Diffusion coefficient of an exclusion process with longer or concerted jumps

Each site of an infinite chain is empty (0) or holds a particle (1). Strings of adjacent sites change at these rates:
0100 ⇌ 0010: 1 both ways
0101 ⇌ 0011: 1 both ways
1100 ⇌ 1010: 1 both ways
110 ⇌ 011: 1/2 both ways
1100 ⇌ 0011: 1/2 both ways
In equilibrium the sites are independent, and 0, 1 have probabilities 2/3, 1/3. Particles are conserved, so there is no gap: if nothing else is conserved, hydrodynamics predicts that a wave of small wave number k relaxes at the rate Dk². Bound the Green–Kubo coefficient D.

Bounds are rounded outwards (lower ones down, upper ones up). Percentages come from the printed bounds, and the one after “at least” is rounded down.

The density is 1/3, and the particle number's variance per site is χ = 2/9. By the Varadhan–Spohn formula, Dχ is the infimum of ΣPc(d + δG)². The sum is over the forward moves, of probability P, rate c and particle displacement d, and δG is the change in any weighted count G of local patterns. G = 0 gives Dχ ≤ (8/81) + (4/81) + (4/81) + (2/27)(1/2)(4) + (4/81)(1/2)(16) = 20/27, so D ≤ 10/3.

Upper bounds. Let N count a pattern, with * for any site. Scaling one count optimally removes b²/A, where b = ΣPc·d·δG and A = ΣPc·δG². For G = N(1*11) − N(11*1), the flux Pc splits by (d, δG) as (1, −1): 320/6561, (1, 0): 808/6561, (1, 1): 160/6561, (1, 2): 8/6561, (2, −2): 16/19683, (2, −1): 152/19683, (2, 0): 131/6561, (2, 1): 152/19683, (2, 2): 16/19683, (4, −2): 8/6561, (4, −1): 56/6561, (4, 0): 98/6561. The distinct gains from a pattern of up to 4 sites that contains no 0, alone or less its mirror image:
G | b | A | D ≤
N(1*11) | −8/243 | 484/6561 | 3.268
N(1*11) − N(11*1) | −16/243 | 248/2187 | 3.162

Lower bounds. Take other reversible rates a, of either sign, on the same moves, such that forward minus backward rates in a window equal h(window less its last site) − h(window less its first). Then ΣPa·δG = 0 for every G, and Cauchy–Schwarz gives Dχ ≥ (ΣPad)²/Σ(Pa²/c).
With each rule padded to 4 sites (an odd extra site goes on the right), take a = 3 for 0100→0010, 2 for 1100→0110, 2 for 1101→0111, 3 for 1100→0011, and otherwise 0. Then h = 3[*1*] + 3[1*1] + 2[11*] − 3[111], where brackets test a pattern. So Dχ ≥ (32/27)²/(64/27), and D ≥ 8/3.
With each rule padded to 6 sites (an odd extra site goes on the right), take a = 8 for 001000→000100, 11 for 001001→000101, 11 for 101000→100100, 14 for 101001→100101, 4 for 001010→000110, −1 for 001011→000111, 7 for 101010→100110, 2 for 101011→100111, 4 for 011000→010100, 7 for 011001→010101, −1 for 111000→110100, 2 for 111001→110101, 6 for 011000→001100, 4 for 011001→001101, 9 for 011010→001110, 9 for 011011→001111, 11 for 111000→101100, 9 for 111001→101101, 11 for 111010→101110, 11 for 111011→101111, 13 for 011000→000110, 15 for 011001→000111, 13 for 111000→100110, 15 for 111001→100111. Then h = 8[**1**] + 3[**1*1] + 9[**11*] − 6[**111] − 3[*1**1] + 7[*1*1*] + 8[*1*11] + 15[*11**] − 2[*11*1] − 16[*111*] − 3[1**1*] + 3[1*1**] − 5[1*11*] + 3[1*111] + 8[11*1*] − 5[11*11] − 3[111**] + 2[111*1]. So Dχ ≥ (140/27)²/(29732/729), and D ≥ 2.966.

Optimizing over all patterns, or all such rates, within a window:
sites | independent choices of a | D ≥ | D ≤ | seconds
2 | – | – | 3.334 | <0.01
3 | – | – | 3.334 | <0.01
4 | 3 | 2.666 | 3.162 | 0.01
5 | – | – | 3.152 | 0.02
6 | 8 | 2.967 | 3.1472 | 0.2
7 | – | – | 3.1458 | 0.5
8 | 26 | 3.116 | 3.1454 | 2
10 | 96 | 3.1380 | – | 2

So 3.1380 ≤ D ≤ 3.1454, a width of 0.24% of the upper bound. The uncorrelated estimate G = 0 is too high by at least 5.9%. With the same rates at other densities (a on 8 sites, G on 7):
density | bound from G = 0 | D ≥ | D ≤
1/19 | 1.502 | 1.489 | 1.491
1/7 | 2.245 | 2.173 | 2.183
3/5 | 3.760 | 3.523 | 3.558
9/11 | 3.158 | 3.069 | 3.082